A ground-state bootstrap for a spin-½ chain with XIZ, XX and Z terms

Each site n ∈ ℤ has a spin ½, with Pauli matrices Xₙ, Yₙ, Zₙ, and

H = Σₙ [XₙZₙ₊₂ + 1.5 XₙXₙ₊₁ − Zₙ].

Without a trial state, bound ⟨XₙXₙ₊₁⟩ and the energy per site, e, in every translation-invariant ground state.

Bounds are rounded outwards (lower ones down, upper ones up). Widths and percentages come from the printed bounds.

A ground state is stationary and no local operator A can lower its energy, so ⟨[H, A]⟩ = 0 and ⟨A†[H, A]⟩ ≥ 0. Here

[H, Xₙ] = 2i(−Yₙ + Xₙ₋₂Yₙ),
[H, Yₙ] = 2i(Xₙ + 1.5Xₙ₋₁Zₙ + 1.5ZₙXₙ₊₁ − Xₙ₋₂Xₙ + ZₙZₙ₊₂),
[H, Zₙ] = 2i(−1.5Xₙ₋₁Yₙ − 1.5YₙXₙ₊₁ − YₙZₙ₊₂).

A semidefinite program over locally translation-invariant density matrices on four spins gives only ⟨XₙXₙ₊₁⟩ ≥ −1. Each line adds one equation, or the real part of one inequality, rescaled and with its strings translated to the origin. It was picked for its gain and brevity, from up to 12 violated ones tried at that step. Its value at the previous optimum and the program's new bound follow. Any last steps that gained almost nothing are left out.
- A = Y₁: ⟨2X₁ + 3X₁Z₂ + 3Z₁X₂ − 2X₁X₃ + 2Z₁Z₃⟩ = 0 (was −2.00), and now ⟨XₙXₙ₊₁⟩ ≥ −0.926.
- A = X₁Y₂: ⟨3Z₁ + 2X₁X₂ − 2Y₁Y₂ − 2X₁X₂X₃ + 3X₁Z₂X₃ + 2X₁Z₂Z₄ + 2X₁Y₃Y₄⟩ = 0 (was −1.74), and now ⟨XₙXₙ₊₁⟩ ≥ −0.897.
- A = Z₁Y₂X₃: ⟨3Z₁Z₂ + 2Z₁X₂X₃ − 2Z₁Y₂Y₃ − 3X₁Y₂Y₃X₄ − 2X₁Z₂X₃X₄ + 2Z₁Z₂X₃Z₄⟩ = 0 (was −0.60), and now ⟨XₙXₙ₊₁⟩ ≥ −0.894.

Starting afresh from ⟨XₙXₙ₊₁⟩ ≤ 1:
- A = 3Z₂ + iX₁Y₂: ⟨2Z₁ − 30X₁X₂ − 9X₁X₃ − 12X₁Z₃ − 6X₁Z₄⟩ ≥ 9 (was −39.00), and now ⟨XₙXₙ₊₁⟩ ≤ 0.181.
- A = 2Z₁ + iY₁X₂ − iY₁Z₂: ⟨2X₁ + 6Z₁ − 36X₁X₂ − 5X₁Z₂ − 3Z₁X₂ + 8Z₁Z₂ − 14X₁X₃ − 8X₁Z₃ − 2Z₁Z₃⟩ ≥ 12 (was 8.87), and now ⟨XₙXₙ₊₁⟩ ≤ 0.162.
- A = X₁Y₂: ⟨3Z₁ + 2X₁X₂ − 2Y₁Y₂ − 2X₁X₂X₃ + 3X₁Z₂X₃ + 2X₁Z₂Z₄ + 2X₁Y₃Y₄⟩ = 0 (was 1.52), and now ⟨XₙXₙ₊₁⟩ ≤ 0.144.
- A = 2Z₁ − iY₁Z₂ + iZ₁Y₂: ⟨2X₁ − 2Z₁ + 18X₁X₂ − 5X₁Z₂ + 3Z₁X₂ − 4Z₁Z₂ − 8X₁X₃ + 4X₁Z₃ + 2Z₁Z₃ − 2X₁Z₄⟩ ≤ 0 (was 3.62), and now ⟨XₙXₙ₊₁⟩ ≤ 0.130.

Starting afresh from e ≤ 2.111:
- A = X₁X₂ + 2iY₁X₂ − 2Y₁Y₂: ⟨6X₁ + 13Z₁ − 12X₁X₂ − 2X₁Z₂ − 6Z₁Z₂ − 15X₁Z₃ − 2X₁Z₄ + 6X₁X₂Z₃ + 6X₁Z₂Z₃ + 4X₁Z₃Z₄⟩ ≥ 6 (was −37.68), and now e ≤ 0.420.
- A = Z₁ + iY₁X₂ + iZ₁Y₂: ⟨6X₁ − 6Z₁ + 14X₁X₂ + X₁Z₂ + 3Z₁X₂ − 4Z₁Z₂ + 4X₁X₃ + 8X₁Z₃ + 2Z₁Z₃⟩ ≤ −6 (was 7.07), and now e ≤ −0.185.
- A = 2X₁ + 2iY₁ + iY₁Z₂: ⟨8X₁ + 5Z₁ − 15X₁X₂ + 4Z₁Z₂ − 15X₁Z₃ + 4X₁Z₄ − 6X₁X₂Z₃ − 4X₁Z₂Z₃ − 4X₁Z₃Z₄⟩ ≥ 8 (was 0.02), and now e ≤ −0.273.

The state may be averaged over complex conjugation and over the Pauli strings that commute with H, which settles many equations. With the remaining ones that fit the window (for single strings A within it), and the inequalities of all A on k adjacent spins, the bounds are as follows. Widths are those of e, relative to the estimate |e| ≈ 1.77275 from the trial state below.

spins | k | equations | ⟨XₙXₙ₊₁⟩ | e | width / |e| | time
3 | 1 | 1 | −0.891 to 0.284 | −1.854 to −0.425 | 81% | 0.06 s
4 | 2 | 6 | −0.880 to −0.083 | −1.781 to −1.055 | 41% | 0.2 s
5 | 3 | 28 | −0.874 to −0.335 | −1.77285 to −1.375 | 22% | 1 s
6 | 3 | 121 | −0.874 to −0.425 | −1.7728 to −1.409 | 21% | 27 s

A matrix-product state of bond dimension 16 has ⟨XₙXₙ₊₁⟩ = −0.8733 and proves e ≤ −1.77275. On five spins:

conditions | ⟨XₙXₙ₊₁⟩
equations only | −0.874 to 1
equations, k = 1 | −0.874 to 0.054
equations, k = 2 | −0.874 to −0.183
equations, k = 3 | −0.874 to −0.335
e ≤ −1.77275 only | −0.882 to −0.862
equations, k = 3, e ≤ −1.77275 | −0.87345 to −0.87293

The interval from commutators, of width 0.539, is 27 times wider than the one from the trial energy, of width 0.020. On five spins positivity alone gives e ≥ −1.77321, and commutators raise that to −1.77285, closing about 78% of its gap to −1.77275. Without a trial state, the best bounds are −0.874 ≤ ⟨XₙXₙ₊₁⟩ ≤ −0.425 and −1.7728 ≤ e ≤ −1.409. They come from the first table's row for six spins. The programs' certificates are not printed.